Order of two Bloch levels at A in a hexagonal lattice with space group P3̄m1

A particle in the infinite continuum has H = −∇² + V, with

V = −0.2 C₁ − 0.05 C₂
C₁ = cos z
C₂ = cos(x + 2z) + cos(y − 2z) + cos(x − y − 2z)

The coordinates are the phases bᵢ·r of the cell's reciprocal basis, so ∇² = ∂x² + ∂x∂y + ∂y² + 0.25∂z², with energies in units of ħ²b₁²/2m. Reciprocal vectors G = (h, j, l) have integer entries, and |G|² = h² + hj + j² + 0.25l².

At Bloch vector k = (0, 0, 1/2), sector A is even under (x, y, z) → (−x + y, y, z), and odd under (y, −x + y, −z). Sector B is even under (−x, −x + y, −z) and (−x + y, y, z). Bound their lowest levels, E_A and E_B, and Δ = E_B − E_A.

Bounds are rounded outwards (lower ones down, upper ones up). Percentages, and bounds on Δ for this V, come from the printed numbers.

Term by term, V ≥ v = −(0.2×1 + 0.05×3) = −0.35.

Sector A has symmetrized waves of kinetic energy 0.0625, 0.5625, 1.0625, …, of which seven are needed.

function | kinetic energy t | mean square
f₁ = sin(z/2) | 0.0625 | 1/2
f₂ = sin(3z/2) | 0.5625 | 1/2
f₃ = sin(x + z/2) − sin(y − z/2) − sin(x − y − z/2) | 1.0625 | 3/2
f₄ = sin(x + 3z/2) − sin(y − 3z/2) − sin(x − y − 3z/2) | 1.5625 | 3/2
f₅ = sin(5z/2) | 1.5625 | 1/2
f₆ = sin(x + 5z/2) − sin(y − 5z/2) − sin(x − y − 5z/2) | 2.5625 | 3/2
f₇ = sin(x + 7z/2) − sin(y − 7z/2) − sin(x − y − 7z/2) | 4.0625 | 3/2

C₁f₁ = −(1/2) f₁ + (1/2) f₂
C₂f₁ = −(1/2) f₄ + (1/2) f₆
Vf₁ = 0.1 f₁ − 0.1 f₂ + 0.025 f₄ − 0.025 f₆
C₁f₂ = (1/2) f₁ + (1/2) f₅
C₂f₂ = −(1/2) f₃ + (1/2) f₇
Vf₂ = −0.1 f₁ + 0.025 f₃ − 0.1 f₅ − 0.025 f₇

So f₁ has energy θ = 0.0625 + 0.1 = 0.1625, and squared couplings (after normalization) w₂ = 0.1² = 0.01, w₄ = 0.025²×3 = 0.001875 and w₆ = 0.025²×3 = 0.001875. Orthogonal to f₁ and f₂, H ≥ t + v ≥ 1.0625 − 0.35 = 0.7125. So E = 0.1356 is a lower bound if the Schur complement of H − E on f₁ and f₂ is nonnegative. Each other function lowers that by at most the product of its couplings over t + v − E, which leaves 1/2 × [[a, b], [b, c]], with
a = 0.0269 − 0.001875/1.0769 − 0.001875/2.0769 ≥ 0.02425
c = 0.4269 − 0.001875/0.5769 − 0.01/1.0769 − 0.001875/3.5769 ≥ 0.41383
b = −0.1
As a > 0 and ac ≥ b², E_A ≥ 0.1356. From above, f₁ + u f₂ has energy (0.1625 − 0.2 u + 0.5625 u²)/(1 + u²), and u = 0.24 gives E_A ≤ 0.1389.

Sector B starts at t = 0.0625, 0.5625, 1.0625, …, of which seven are needed.

function | t | mean square
g₁ = cos(z/2) | 0.0625 | 1/2
g₂ = cos(3z/2) | 0.5625 | 1/2
g₃ = cos(x + z/2) + cos(y − z/2) + cos(x − y − z/2) | 1.0625 | 3/2
g₄ = cos(x + 3z/2) + cos(y − 3z/2) + cos(x − y − 3z/2) | 1.5625 | 3/2
g₅ = cos(5z/2) | 1.5625 | 1/2
g₆ = cos(x + 5z/2) + cos(y − 5z/2) + cos(x − y − 5z/2) | 2.5625 | 3/2
g₇ = cos(x + 7z/2) + cos(y − 7z/2) + cos(x − y − 7z/2) | 4.0625 | 3/2

C₁g₁ = (1/2) g₁ + (1/2) g₂
C₂g₁ = (1/2) g₄ + (1/2) g₆
Vg₁ = −0.1 g₁ − 0.1 g₂ − 0.025 g₄ − 0.025 g₆
C₁g₂ = (1/2) g₁ + (1/2) g₅
C₂g₂ = (1/2) g₃ + (1/2) g₇
Vg₂ = −0.1 g₁ − 0.025 g₃ − 0.1 g₅ − 0.025 g₇

Here θ = 0.0625 − 0.1 = −0.0375, and w₂ = 0.1² = 0.01, w₄ = 0.025²×3 = 0.001875 and w₆ = 0.025²×3 = 0.001875. Keeping g₁ and g₂, with E = −0.0563 below 1.0625 − 0.35:
a = 0.0188 − 0.001875/1.2688 − 0.001875/2.2688 ≥ 0.01649
c = 0.6188 − 0.001875/0.7688 − 0.01/1.2688 − 0.001875/3.7688 ≥ 0.60798
b = −0.1
As a > 0 and ac ≥ b², E_B ≥ −0.0563. From above, g₁ + u g₂ has energy (−0.0375 − 0.2 u + 0.5625 u²)/(1 + u²), and u = 0.16 gives E_B ≤ −0.0537.

So far −0.1952 ≤ Δ ≤ −0.1893, which already puts B lower. Now let P project on a sector's n functions of least kinetic energy, listed above or not. Ritz's upper bound ignores the rest. Schur's lower bound keeps the couplings to them, but lowers V to −0.35 among them. Aronszajn's lowers W = V + 0.35 ≥ 0 to WP(PWP)⁻¹PW, and also bounds the second level, which Temple's inequality needs.

sector | n | Ritz (upper) | Schur | Aronszajn | Temple | (upper − best lower)/splitting | time
A | 1 | 0.163 | 0.082 | 0.091 | 0.064 | 37% | 4 ms
A | 4 | 0.1388 | 0.1356 | 0.1357 | 0.1288 | 1.6% | 5 ms
A | 9 | 0.136454 | 0.136411 | 0.136411 | 0.136115 | 0.022% | 5 ms
A | 20 | 0.13641556 | 0.13641513 | 0.13641513 | 0.13640983 | 0.00022% | 5 ms
B | 1 | −0.037 | −0.075 | −0.071 | −0.081 | 18% | 4 ms
B | 4 | −0.0537 | −0.0563 | −0.0563 | −0.0604 | 1.4% | 5 ms
B | 9 | −0.055891 | −0.055914 | −0.055914 | −0.056027 | 0.012% | 5 ms
B | 20 | −0.05591159 | −0.05591192 | −0.05591192 | −0.05591481 | 0.00017% | 5 ms

Hence −0.19232748 ≤ Δ ≤ −0.19232672, and B is lower. Among all the levels at this k (uncertified), E_A is band 2 and E_B is band 1.

First-order perturbation theory gives Δ = −0.2. Second order gives 0.1625 − 0.01/0.5 − 0.001875/1.5 − 0.001875/2.5 ≈ 0.1405 for A, which is provably too high, by about 2.1% of |Δ|. For B it gives −0.0375 − 0.01/0.5 − 0.001875/1.5 − 0.001875/2.5 ≈ −0.0595, which is provably too low, by about 1.9% of |Δ|.

By Hellmann–Feynman, ⟨C⟩ is a level's slope in that term's amplitude. The means in the converged states are uncertified, and the last column is proved.

term | mean in f₁ | in state A | in g₁ | in state B | Δ without the term
C₁ | −1/2 | −0.24 | 1/2 | 0.65 | [−0.000001, 0.000001]
C₂ | 0 | 0.08 | 0 | 0.08 | [−0.193, −0.192]